Charge transfer with four strictly correlated electrons on 7 sites of a triangular lattice

A finite lattice model has four electrons, at most one per site. Along two unit vectors at 60°, the sites are A (1,0), B (2,0), C (0,1), D (1,1), E (2,1), F (0,2), G (1,2):

   A B
  C D E
   F G

The gate-screened pair energy 120(1/r − 1/√(r² + 16)) is rounded to w = 91, 42, 33 at squared distances r² = 1, 3, 4. For 0 ≤ x ≤ 0.6 the mean occupations are ρ = A 0.6, B 0.6 − x, C 0.4 + x, D 1 − x, E 0.5, F 0.4 + x, G 0.5. A plan is a mixture of configurations (lists of occupied sites) with these means, and V(x) is the least mean repulsion of any plan.

The pair energies are
   B  C  D  E  F  G
A 91 91 91 42 42 33
B    42 91 91 33 42
C       91 33 91 42
D          91 91 91
E             42 91
F                91

Lower bounds. For a potential u on the sites, let c be the least of repulsion minus summed u over the 35 configurations. Averaging over a plan gives V(x) ≥ c + Σ u_i ρ_i(x), a line of slope u_C + u_F − u_B − u_D. Each u below is optimal at the stated x, and a configuration that attains c is in brackets.
1. At x = 0, u = (80, 80, 40, 138, 71, 0, 31) has c = 341 − 231 = 110 (ABCG) and Σuρ = 301 − 178x, so V ≥ 411 − 178x.
2. At x = 0.6, u = (49, 0, 98, 147, 0, 98, 49) has c = 439 − 343 = 96 (ACDG) and Σuρ = 279.3 + 49x, so V ≥ 375.3 + 49x.
3. Lines 1 and 2 cross at x ≈ 0.16, where u = (40, 0, 49, 107, 0, 49, 40) has c = 332 − 129 = 203 (ABFG) and Σuρ = 190.2 − 9x, so V ≥ 393.2 − 9x.
4. Lines 1 and 3 cross at x ≈ 0.11, where u = (49, 9, 49, 107, 0, 40, 31) has c = 341 − 138 = 203 (ABCG) and Σuρ = 192.9 − 27x, so V ≥ 395.9 − 27x.
5. Lines 2 and 3 cross at x ≈ 0.31, where u = (40, 0, 80, 138, 0, 80, 40) has c = 439 − 298 = 141 (ACDG) and Σuρ = 246 + 22x, so V ≥ 387 + 22x.

Upper bounds. At both ends, and wherever the highest line changes, a plan attains it:
x = 0: 0.4 ADEF + 0.3 BCDG + 0.2 ABDG + 0.1 BCDE costs 0.4·399 + 0.3·399 + 0.2·439 + 0.1·439 = 411.
Lines 1 and 4, x = 15.1/151 = 0.1: 0.5 ADEF + 0.4 BCDG + 0.1 ABCG costs 0.5·399 + 0.4·399 + 0.1·341 = 393.2.
Lines 4 and 3, x = 2.7/18 = 0.15: 0.4 ADEF + 0.4 BCDG + 0.1 ACEF + 0.05 ABFG + 0.05 ACDG costs 0.4·399 + 0.4·399 + 0.1·341 + 0.05·332 + 0.05·439 = 391.85.
Lines 3 and 5, x = 6.2/31 = 0.2: 0.4 BCDG + 0.3 ADEF + 0.2 ACEF + 0.1 ADFG costs 0.4·399 + 0.3·399 + 0.2·341 + 0.1·439 = 391.4.
Lines 5 and 2, x = 11.7/27 = 13/30: 4/15 ACEF + 7/30 CDEF + 1/6 ACDG + 1/6 ADFG + 1/6 BCFG costs (4/15)·341 + (7/30)·439 + (1/6)·439 + (1/6)·439 + (1/6)·341 = 5948/15.
x = 0.6: 0.5 ACFG + 0.4 CDEF + 0.1 ACEF costs 0.5·390 + 0.4·439 + 0.1·341 = 404.7.
Mixing neighbouring plans attains it in between, so V is exact throughout. Its greatest sag below its end-to-end chord is 17.58, and relative to that the largest gap was 50% with 2 lines and 19% with 3 or 4.

At a kink two potentials are optimal, so their difference stops a combination of counts n from fluctuating:
x | slope | in every optimal plan
0.1 | −178 → −27 | 111n(F) + 80n(C) + 71n(G) + 40n(AD) = 191, and also n(BE) = 1
0.15 | −27 → −9 | n(FG) − n(AB) = 0
0.2 | −9 → 22 | n(CDF) = 2
13/30 | 22 → 49 | n(CF) − n(BE) = 1
For any bias b between −178 and −27, V(x) − bx is least at x = 0.1.